Stretching zero-point energy of 3-bromopropyne

Consider the 6 bonds of 3-bromopropyne (SMILES C#CCBr), leaving out all other motion: 1 is C–Br (1.986 Å, a = 1.6 Å⁻¹); 2 is C–C (1.446 Å, a = 1.8 Å⁻¹); 3 is C–C (1.211 Å, a = 1.88 Å⁻¹); 4 and 5 are C–H (1.098 Å, a = 1.96 Å⁻¹); 6 is C–H (1.074 Å, a = 1.87 Å⁻¹). With Δrᵢ a bond's extension and aᵢ its Morse parameter, let xᵢ = aᵢΔrᵢ ∈ ℝ, pᵢ = −i∂/∂xᵢ and yᵢ = 1 − exp(−xᵢ). Wilson's kinetic matrix and B3LYP/def2-SVP force constants, rounded and without couplings under 0.4%, give symmetric matrices g and f. In cm⁻¹, H = p·gp + y·fy, with

p·gp = 4.14p₁² + 9.1p₂² + 9.93p₃² + 69.7(p₄² + p₅²) + 63.4p₆² − 3.1p₁p₂ − 2.3(p₁p₄ + p₁p₅) − 9.5p₂p₃ − 3.7(p₂p₄ + p₂p₅) − 9.9p₃p₆ − 3.5p₄p₅,
y·fy = 23400y₁² + 44700y₂² + 122000y₃² + 35200(y₄² + y₅²) + 46300y₆² + 6600y₁y₂ − 1600y₁y₃ + 730(y₁y₄ + y₁y₅) + 3200y₂y₃ + 1700(y₂y₄ + y₂y₅) − 1300y₃y₆ + 420y₄y₅.

Bound its lowest eigenvalue E. All claims are about this model, not about experiment.

Bounds, including any figure marked "at least", are rounded outwards (lower ones down, upper ones up); within lower bounds, ε and d·η/2 are rounded up, and the bonds' energies down. The percentages below come from the printed numbers.

Uncoupled, each bond would be a Morse oscillator with energy √(gᵢᵢfᵢᵢ) − gᵢᵢ/4, in all 310.214 + 635.510 + 1098.181 + 2·1548.921 + 1697.457 = 6839.204. Since |2gᵢⱼpᵢpⱼ| ≤ ε(gᵢᵢpᵢ² + gⱼⱼpⱼ²) for ε = |gᵢⱼ|/√(gᵢᵢgⱼⱼ), and likewise for f, paying for the cross terms leaves the shares (0.611, 0.099, 0.302, 0.832, 0.832, 0.802) of the gᵢᵢ and (0.856, 0.831, 0.954, 0.959, 0.959, 0.991) of the fᵢᵢ. So E ≥ 224.46 + 182.7 + 590.03 + 2·1384.63 + 1514.71 = 5281.16, and with one quantum in bond 2 the next level is at least 5645.23.

Completing a square with any vector field F(x) gives p·gp ≥ div F − F·g⁻¹F. Take F = N(y − η) for a matrix N with diagonal d, so that div F = Σdᵢ(1 − yᵢ), and put η = f⁻¹d/2. What remains is a quadratic form, and

E ≥ tr N − d·η/2 whenever f − Nᵀg⁻¹N ⪰ 0.

For N = diag(195.2, 294.8, 631.4, 1468.2, 1468.2, 1530.9) that matrix has the pivots 13100, 30200, 55500, 3170, 2300, 3.63, and E ≥ 5588.7 − 44.49. The choice N = √(gf) makes the matrix vanish. Its trace is half the sum of the harmonic frequencies 585.1, 1038.5, 2232.7, 3101.0, 3162.3, 3478.0, which before their rounding is at least 6798.81. It has d = (299.21, 590.13, 1070.41, 1565.35, 1565.35, 1708.36) and η = (0.00512, 0.00523, 0.00445, 0.0219, 0.0219, 0.0185), whose unrounded values give d·η/2 ≤ 54.83.

From above, take the product of exp(−bᵢ(1 − mᵢ)xᵢ + bᵢyᵢ), with b = (75.18, 70.09, 110.8, 22.47, 22.47, 27.02) and means ⟨y⟩ = m = (0.00531, 0.00574, 0.00457, 0.0219, 0.0219, 0.0186). Its energy is 3391.95 (kinetic) + 3392.93 (variances) + 55.40 (m·fm). Ritz's method multiplies it by polynomials in y. Each distance below is to the best opposite bound, 6743.98 or 6744.24, relative to the anharmonic correction 54.83.

method | bound | distance | time
N diagonal | ≥ 5544.21 | 2190% | 40 ms
N on bonds that meet (22 entries) | ≥ 6705.6 | 70% | 40 ms
N full (36 entries) | ≥ 6743.98 | 0.47% | 20 ms
degree 0 (1 function) | ≤ 6840.3 | 176% | 40 ms
degree 2 (28 functions) | ≤ 6751.3 | 13% | 40 ms
degree 4 (210 functions) | ≤ 6744.80 | 1.5% | 60 ms
degree 6 (924 functions) | ≤ 6744.29 | 0.57% | 100 ms
degree 8 (3003 functions) | ≤ 6744.24 | 0.47% | 200 ms

Temple's inequality cannot start, since 5645.23 is 1100 below the trial energy. So 6743.98 ≤ E ≤ 6744.24 for 3-bromopropyne, and the uncoupled value is too high by at least 94.

Forcing some entries of N to zero, and maximizing its trace again, shows what the 5 kinds of pair with the largest |NᵢⱼNⱼᵢ| are worth; the loss is the fall in the lower bound. Couplings are relative to the geometric mean of the diagonal, and the correlation of the y's is the Ritz state's.

pairs | bonds | in g | in f | correlation | loss
(2,3) | C–C, C–C | −0.500 | 0.022 | −0.273 | 420
(3,6) | C–C, C–H | −0.197 | −0.009 | −0.095 | 250
(1,2) | C–Br, C–C | −0.253 | 0.102 | −0.185 | 70
(1,3) | C–Br, C–C | 0 | −0.015 | −0.005 | 28
(2,4) (2,5) | C–C, C–H | −0.073 | 0.021 | −0.044 | 45

For other masses, recalculate the full N, and the Ritz value at degree 8 with b and m adapted to the new g. A deuteron on bond 4 makes g₄₄ = 37.6 and 6333.59 ≤ E ≤ 6333.86. A deuteron on bond 6 makes g₆₆ = 34.18 and 6286.06 ≤ E ≤ 6286.35. In this model deuterium therefore prefers bond 6 (C–H), by at least 47 cm⁻¹.

Gaps and ratios use the printed bounds unless stated. Intermediate decimals and uncertified values are each rounded from full precision. The final lower bound is that of the full N, kept to eight decimals.